Traces of powers of H for seven Pauli strings on four qubits

Each site has a spin ½ with Pauli matrices X, Y, Z, and a string is a product of these. From symmetries and four moments of the spectrum, bound the lowest eigenvalue E₀ of
  (a) H = −Z₂ + 2X₄ − 2Z₁Z₃ − Z₂Z₃ + 2Y₁X₂Y₃ − 2Y₂Y₃X₄ − 2X₂X₃Y₄
  (b) H = Z₂ + 2X₄ − Z₁Z₃ − 4Z₂Z₃ − Y₁X₂Y₃ + Y₂Y₃X₄ + 3X₂X₃Y₄

Bounds are rounded outwards (lower ones down, upper ones up). Percentages come from the rounded numbers as printed.

(a) Let τ be the trace divided by 16, which picks out the constant term. Then τ(H) = 0 and τ(H²) = 1 + 4 + 4 + 1 + 4 + 4 + 4 = 22. The commuting pairs give
  2(−Z₂)(2X₄) = −4Z₂X₄
  2(−Z₂)(−2Z₁Z₃) = 4Z₁Z₂Z₃
  2(−Z₂)(−Z₂Z₃) = 2Z₃
  2(2X₄)(−2Z₁Z₃) = −8Z₁Z₃X₄
  2(2X₄)(−Z₂Z₃) = −4Z₂Z₃X₄
  2(2X₄)(2Y₁X₂Y₃) = 8Y₁X₂Y₃X₄
  2(2X₄)(−2Y₂Y₃X₄) = −8Y₂Y₃
  2(−2Z₁Z₃)(−Z₂Z₃) = 4Z₁Z₂
  2(−2Z₁Z₃)(2Y₁X₂Y₃) = 8X₁X₂X₃
  2(−Z₂Z₃)(2Y₁X₂Y₃) = −4Y₁Y₂X₃
  2(−Z₂Z₃)(−2Y₂Y₃X₄) = −4X₂X₃X₄
  2(−Z₂Z₃)(−2X₂X₃Y₄) = −4Y₂Y₃Y₄
so H² = 22 − 4Z₂X₄ + 4Z₁Z₂Z₃ + 2Z₃ − 8Z₁Z₃X₄ − 4Z₂Z₃X₄ + 8Y₁X₂Y₃X₄ − 8Y₂Y₃ + 4Z₁Z₂ + 8X₁X₂X₃ − 4Y₁Y₂X₃ − 4X₂X₃X₄ − 4Y₂Y₃Y₄. Pairing equal strings, τ(H³) = 0 and τ(H⁴) = 22² + 4² + 4² + 2² + 8² + 4² + 8² + 8² + 4² + 8² + 4² + 4² + 4² = 856.

By Samuelson's inequality, a value taken by a fraction w of a list is within √(variance·(1/w − 1)) of its mean. With w = 1/16, E₀ ≥ −√(22·15) = −√330 ≥ −18.1660.

The string Y₁Y₂Y₄ anticommutes with every term, so −E₀ is a level of equal multiplicity, and E₀² fills at least 1/8 of the spectrum of H². For H², the variance is τ(H⁴) − τ(H²)². Here the mean is 22 and the variance is 856 − 484 = 372. So E₀² ≤ 22 + √(372·7) = 22 + 2√651, and E₀ ≥ −8.5458.

The best mixed state proportional to (H − b)² has as its energy the lower root of τ(H²)x² − τ(H³)x − τ(H²)². From 22x² − 484 = 0, E₀ ≤ −√22 ≤ −4.6904. To do better, start from the state with Z₁Z₃ = Z₂Z₃ = 1, Y₁X₂Y₃ = X₄ = −1. With c = cos θ and s = sin θ, U = exp(iθG/2) has U†PU = cP + i·sPG if P anticommutes with G. Apply U in turn for
  G = Y₁Z₂X₄, c₁ = 15/17, s₁ = 8/17
  G = X₂X₃Z₄, c₂ = 24/25, s₂ = 7/25
  G = Y₁Y₂Y₃, c₃ = 15/17, s₃ = −8/17
Only products of the fixed strings have nonzero means in the starting state, so ⟨Z₂⟩ = −c₁c₂s₃ = 576/1445, ⟨X₄⟩ = −c₂ = −24/25, ⟨Z₁Z₃⟩ = c₁c₂ = 72/85, ⟨Z₂Z₃⟩ = 1, ⟨Y₁X₂Y₃⟩ = −c₁c₂c₃ = −216/289, ⟨Y₂Y₃X₄⟩ = s₁c₂ = 192/425, ⟨X₂X₃Y₄⟩ = s₂ = 7/25. This gives ⟨H⟩ = −576/1445 + 2·(−24/25) − 2·(72/85) − 1 + 2·(−216/289) − 2·(192/425) − 2·(7/25) ≤ −7.9710.

Hence −8.5458 ≤ E₀ ≤ −7.9710, a gap of 7.2% of the trial energy's depth below the spectrum's mean (at 0). Numerically (uncertified) E₀ ≈ −7.9773, so the lower bound has 99% of the slack.

(b) Here τ(H²) = 1 + 4 + 1 + 16 + 1 + 1 + 9 = 33. The commuting pairs give
  2(Z₂)(2X₄) = 4Z₂X₄
  2(Z₂)(−Z₁Z₃) = −2Z₁Z₂Z₃
  2(Z₂)(−4Z₂Z₃) = −8Z₃
  2(2X₄)(−Z₁Z₃) = −4Z₁Z₃X₄
  2(2X₄)(−4Z₂Z₃) = −16Z₂Z₃X₄
  2(2X₄)(−Y₁X₂Y₃) = −4Y₁X₂Y₃X₄
  2(2X₄)(Y₂Y₃X₄) = 4Y₂Y₃
  2(−Z₁Z₃)(−4Z₂Z₃) = 8Z₁Z₂
  2(−Z₁Z₃)(−Y₁X₂Y₃) = −2X₁X₂X₃
  2(−4Z₂Z₃)(−Y₁X₂Y₃) = 8Y₁Y₂X₃
  2(−4Z₂Z₃)(Y₂Y₃X₄) = 8X₂X₃X₄
  2(−4Z₂Z₃)(3X₂X₃Y₄) = 24Y₂Y₃Y₄
so H² = 33 + 4Z₂X₄ − 2Z₁Z₂Z₃ − 8Z₃ − 4Z₁Z₃X₄ − 16Z₂Z₃X₄ − 4Y₁X₂Y₃X₄ + 4Y₂Y₃ + 8Z₁Z₂ − 2X₁X₂X₃ + 8Y₁Y₂X₃ + 8X₂X₃X₄ + 24Y₂Y₃Y₄. Pairing equal strings, τ(H³) = 0 and τ(H⁴) = 33² + 4² + 2² + 8² + 4² + 16² + 4² + 4² + 8² + 2² + 8² + 8² + 24² = 2249.

With w = 1/16, E₀ ≥ −√(33·15) = −3√55 ≥ −22.2486.

The string Y₁Y₂Y₄ anticommutes with every term, so E₀² fills at least 1/8 of the spectrum of H². Here the mean is 33 and the variance is 2249 − 1089 = 1160. So E₀² ≤ 33 + √(1160·7) = 33 + 2√2030, and E₀ ≥ −11.0956.

From 33x² − 1089 = 0, E₀ ≤ −√33 ≤ −5.7445. To do better, start from the state with Z₁ = Z₂ = Z₃ = X₄ = −1. Apply U in turn for
  G = Y₂X₃Y₄, c₁ = 4/5, s₁ = −3/5
  G = Y₁Y₂Y₃, c₂ = 21/29, s₂ = 20/29
  G = Z₁Y₂X₃X₄, c₃ = 12/13, s₃ = −5/13
Then ⟨Z₂⟩ = −c₁c₂c₃ = −1008/1885, ⟨X₄⟩ = −c₁ = −4/5, ⟨Z₁Z₃⟩ = c₁c₃ = 48/65, ⟨Z₂Z₃⟩ = 1, ⟨Y₁X₂Y₃⟩ = c₁s₂c₃ = 192/377, ⟨Y₂Y₃X₄⟩ = c₁s₃ = −4/13, ⟨X₂X₃Y₄⟩ = s₁ = −3/5. This gives ⟨H⟩ = −1008/1885 + 2·(−4/5) − 48/65 − 4 − 192/377 − 4/13 + 3·(−3/5) ≤ −9.4901.

Hence −11.0956 ≤ E₀ ≤ −9.4901, a gap of 17% of the trial energy's depth below the spectrum's mean (at 0). Numerically E₀ ≈ −9.5028, so the lower bound has over 99% of the slack.